An electron and a repulsive charge in a disc with a magnetic field and a flux line: local-energy bounds

In effective atomic units, H = ½(−i∇ + A)² + 1/r acts in the 2D continuum region r < 0.5, with ψ = 0 at r = 0.5. The vector potential A_φ = 4r + (1/3)/r describes a uniform field B = 8 and a line of 1/3 flux quanta at the centre. States go as e^(imφ). The wave function is regular at r = 0. Bound E, the lowest level with m = 0, from both sides. Levels are counted within that sector.

Bounds, including intermediate ones, are rounded outwards (lower ones down, upper ones up). Gaps and shortfalls come from the printed numbers.

Here ½(m/r + A_φ)² = (1/18)/r² + 4/3 + 8r², so the kinetic energy has angular momentum 1/3. Since 1/r + 4/3 + 8r² ≥ 5.1, and the lowest level without it is at least 16.85, E ≥ 21.95.

Put r = ½x and write the radial function as r^(1/3) f(x). On 0 < x < 1,
  Hf = [−6x f″ − 10f′ + (6 + 4x + 6x³)f]/(3x).
The boundary condition is f(1) = 0. If f > 0 inside, E lies between the extremes of the local energy e = Hf/f (Barta). For e to stay finite, f needs f′(0) = (3/5)f(0) (the cusp) and f″(1) = −(5/3)f′(1).

For f = a₀ + a₁x + a₂x² + a₃x³ that means 3a₀ − 5a₁ = 0, a₀ + a₁ + a₂ + a₃ = 0 and 5a₁ + 16a₂ + 33a₃ = 0, so f = 85 + 51x − 249x² + 113x³ = (1 − x)(85 + 136x − 113x²). Then e = (8614 − 134x + 58x² + 816x³ − 678x⁴)/(255 + 408x − 339x²), which is least near x = 0.59 and greatest at x = 0, so 22.8 ≤ E ≤ 8614/255.

Degree 7 allows:
  f = (1 − x)(75 + 120x − 30x² − 90x³ − 2x⁴ + 41x⁵ − 12x⁶) = 75 + 45x − 150x² − 60x³ + 88x⁴ + 43x⁵ − 53x⁶ + 12x⁷,
  f′ = 45 − 300x − 180x² + 352x³ + 215x⁴ − 318x⁵ + 84x⁶,
  f″ = −300 − 360x + 1056x² + 860x³ − 1590x⁴ + 504x⁵,
  3x·Hf = 5370x + 3240x² − 10366x³ − 6752x⁴ + 12430x⁵ − 4370x⁶ + 388x⁷ + 306x⁸ − 318x⁹ + 72x¹⁰,
  e = (5370 + 8610x − 1756x² − 8508x³ + 3922x⁴ − 448x⁵ − 60x⁶ + 246x⁷ − 72x⁸)/(225 + 360x − 90x² − 270x³ − 6x⁴ + 123x⁵ − 36x⁶).
Expand both polynomials in x^j(1 − x)^(8 − j):
j | numerator | denominator | ratio
0 | 5370 | 225 | 23.8667
1 | 51570 | 2160 | 23.8750
2 | 208874 | 8730 | 23.9260
3 | 462486 | 19350 | 23.9011
4 | 612292 | 25644 | 23.8766
5 | 497110 | 20799 | 23.9007
6 | 241878 | 10107 | 23.9317
7 | 64624 | 2703 | 23.9083
8 | 7304 | 306 | 23.8693
The denominators are positive, so f has no other zero and e is a weighted mean of the ratios. Rows 0 and 6, rounded outwards, prove 23.8666 ≤ E ≤ 23.9318. Subdivision sharpens that to 23.8666 ≤ E ≤ 23.9078, with e least at x = 0.

The next level in the sector is Δ ≈ 57.5 higher. Polynomials fitted to flatten e about a numerical solution's energy, checked exactly, give:
degree | lower | upper | gap/Δ | seconds
5 | 23.68 | 24.13 | 0.0078 | 0.008
7 | 23.8970 | 23.9038 | 1.2e-4 | 0.01
9 | 23.900340 | 23.900396 | 9.7e-7 | 0.01

At E ≈ 23.90 the eigenfunction's series begins 1 + 0.6x − 2.00x² − 0.798x³ + 1.22x⁴ + 0.382x⁵, and f/75 begins 1 + 0.6x − 2x² − 0.8x³ + 1.17x⁴ + 0.573x⁵. The printed f of degree 7 has ⟨r⟩ ≈ 0.2465, against 0.2465 for the eigenfunction (both uncertified). Its bounds are 7.2e-4 Δ apart, while its mean energy is only 4.2e-9 Δ above E (from unrounded values). The comparison bound falls short of the best upper bound by 0.034 Δ (potential's minimum).

Local-energy bounds on the same level with ∂ψ/∂r = −σψ at r = 0.5:
σ | lower | upper
0 | 7.358 | 7.359
2 | 11.317 | 11.318
20 | 20.544 | 20.545
∞ (ψ = 0) | 23.900 | 23.901